The order of the low levels of BeH₃⁵⁺ (centred triangle, R = 0.8 bohr)

Two electrons move in the continuum around fixed nuclei: H(1), H(2) and H(3) form an equilateral triangle, at a distance R from Be at its centre, where R = 0.8. In atomic units Ĥ = h₁ + h₂ + 1/r₁₂, with h = −∇²/2 − 4/r_Be − 1/r_H(1) − 1/r_H(2) − 1/r_H(3). Energies omit the nuclear repulsion, 3·4/0.8 + 3·1/1.386 ≈ 17.165. The point group is D3h, with Be at (0, 0, 0), H(1) at (0.80, 0, 0), H(2) at (−0.40, 0.69, 0) and H(3) at (−0.40, −0.69, 0). Levels are numbered 1¹A₁′, 2¹A₁′, … in each sector. How much of their order can be proved?

Bounds are rounded outwards (lower ones down, upper ones up). Gaps come from the printed numbers.

The states of h below −2 are counted by the eigenvalues above 1 of its Birman–Schwinger kernel. Expanding that in 1540 Sturmians, with a bound on the rest, shows that eigenvalue number 15 is at most 0.895, so there are only 14: 4×a₁′ + 3×e′ + 2×a₂″ + e″. Gaussian orbitals |i⟩ approximate those, and 3×e′ + 2×a₂″ + 3×a₁′ + e″ more allow for correlation. Bounds on their residuals prove h ≥ Σ eᵢ|i⟩⟨i| − 2(1 − P), where P projects on all 27. These are the main ones used below, with their radius about the centre of charge, their mean inverse distance from each kind of centre (which shows where they sit) and their e:

orbital | √⟨r²⟩ | ⟨1/r_Be⟩ | ⟨1/r_H(1)⟩ | e
1a₁′ | 0.426 | 4.02 | 1.25 | −11.741
1e′ | 0.981 | 1.31 | 1.20 | −5.230
1a₂″ | 1.04 | 1.27 | 0.92 | −4.581
2a₁′ | 1.22 | 1.43 | 0.97 | −4.567
2e′ | 1.6 | 0.77 | 0.80 | −2.801

Without repulsion a configuration has its bare energy, the sum of its e. A state with an electron outside P is only known to lie above −11.741 − 2 = −13.741, a ceiling on every bound from these orbitals. Bazley's projection restores part of the repulsion: by Cauchy–Schwarz, 1/r₁₂ is at least the operator that is (Q r₁₂ Q)⁻¹ on a set Q of configurations and 0 elsewhere, so that replacement lowers every level. Here Q holds all 729 products, and the true Ĥ in the same space gives upper bounds (21 s). Each gap is relative to the level's distance below the one-electron ion at −11.740.

level | leading configuration (uncertified) | its bare energy | lower | upper | gap
1¹A₁′ | (1a₁′)² 98% | −11.741 − 11.741 = −23.482 | −21.273 | −21.097 | 1.9%
1³E′ | 1a₁′ 1e′ 99% | −11.741 − 5.230 = −16.971 | −15.896 | −15.878 | 0.43%
1¹E′ | 1a₁′ 1e′ 97% | −11.741 − 5.230 = −16.971 | −15.735 | −15.681 | 1.4%
1³A₁′ | 1a₁′ 2a₁′ 98% | −11.741 − 4.567 = −16.308 | −15.399 | −15.384 | 0.41%
1³A₂″ | 1a₁′ 1a₂″ 98% | −11.741 − 4.581 = −16.322 | −15.284 | −15.268 | 0.45%
2¹A₁′ | 1a₁′ 2a₁′ 94% | −11.741 − 4.567 = −16.308 | −15.192 | −15.113 | 2.3%
1¹A₂″ | 1a₁′ 1a₂″ 96% | −11.741 − 4.581 = −16.322 | −15.152 | −15.110 | 1.2%
2³E′ | 1a₁′ 2e′ 98% | −11.741 − 2.801 = −14.542 | −13.841 | −13.804 | 1.8%
2¹E′ | 1a₁′ 2e′ 98% | −11.741 − 2.801 = −14.542 | −13.836 | −13.794 | 2.0%

The same calculation puts every other level at −13.741 or above, so exactly 3·1 + 2·2 + 2·3 + 2·6 = 25 states lie lower, counting each level's spin and spatial degeneracy. The proved order is 1¹A₁′ < 1³E′ < 1¹E′ < 1³A₁′ < 1³A₂″ < {2¹A₁′, 1¹A₂″} < {2³E′, 2¹E′}, with overlapping enclosures in braces.

Separate Temple–Lehmann bounds with correlated Gaussians narrow 1¹A₁′ to [−21.10756301, −21.10755333], 1³E′ to [−15.881669, −15.881365], 1¹E′ to [−15.689028, −15.688404] and 2¹A₁′ to [−15.12899, −15.12811].

Where one configuration makes up at least half of both a triplet and a singlet of the same symmetry, the best of these enclosures test Hund's rule. The means are those of the pure configuration in each spin:

configuration | levels | ⟨r₁₂⟩ | ⟨1/r₁₂⟩ | singlet − triplet | lower level
1a₁′ 1e′ | 1³E′, 1¹E′ | 1.04, 0.934 | 1.13, 1.38 | [0.192337, 0.193265] | triplet
1a₁′ 2a₁′ | 1³A₁′, 2¹A₁′ | 1.22, 1.18 | 0.952, 1.27 | [0.25501, 0.27089] | triplet
1a₁′ 1a₂″ | 1³A₂″, 1¹A₂″ | 1.08, 0.988 | 1.10, 1.32 | [0.116, 0.174] | triplet
1a₁′ 2e′ | 2³E′, 2¹E′ | 1.54, 1.54 | 0.760, 0.779 | [−0.032, 0.047] | undecided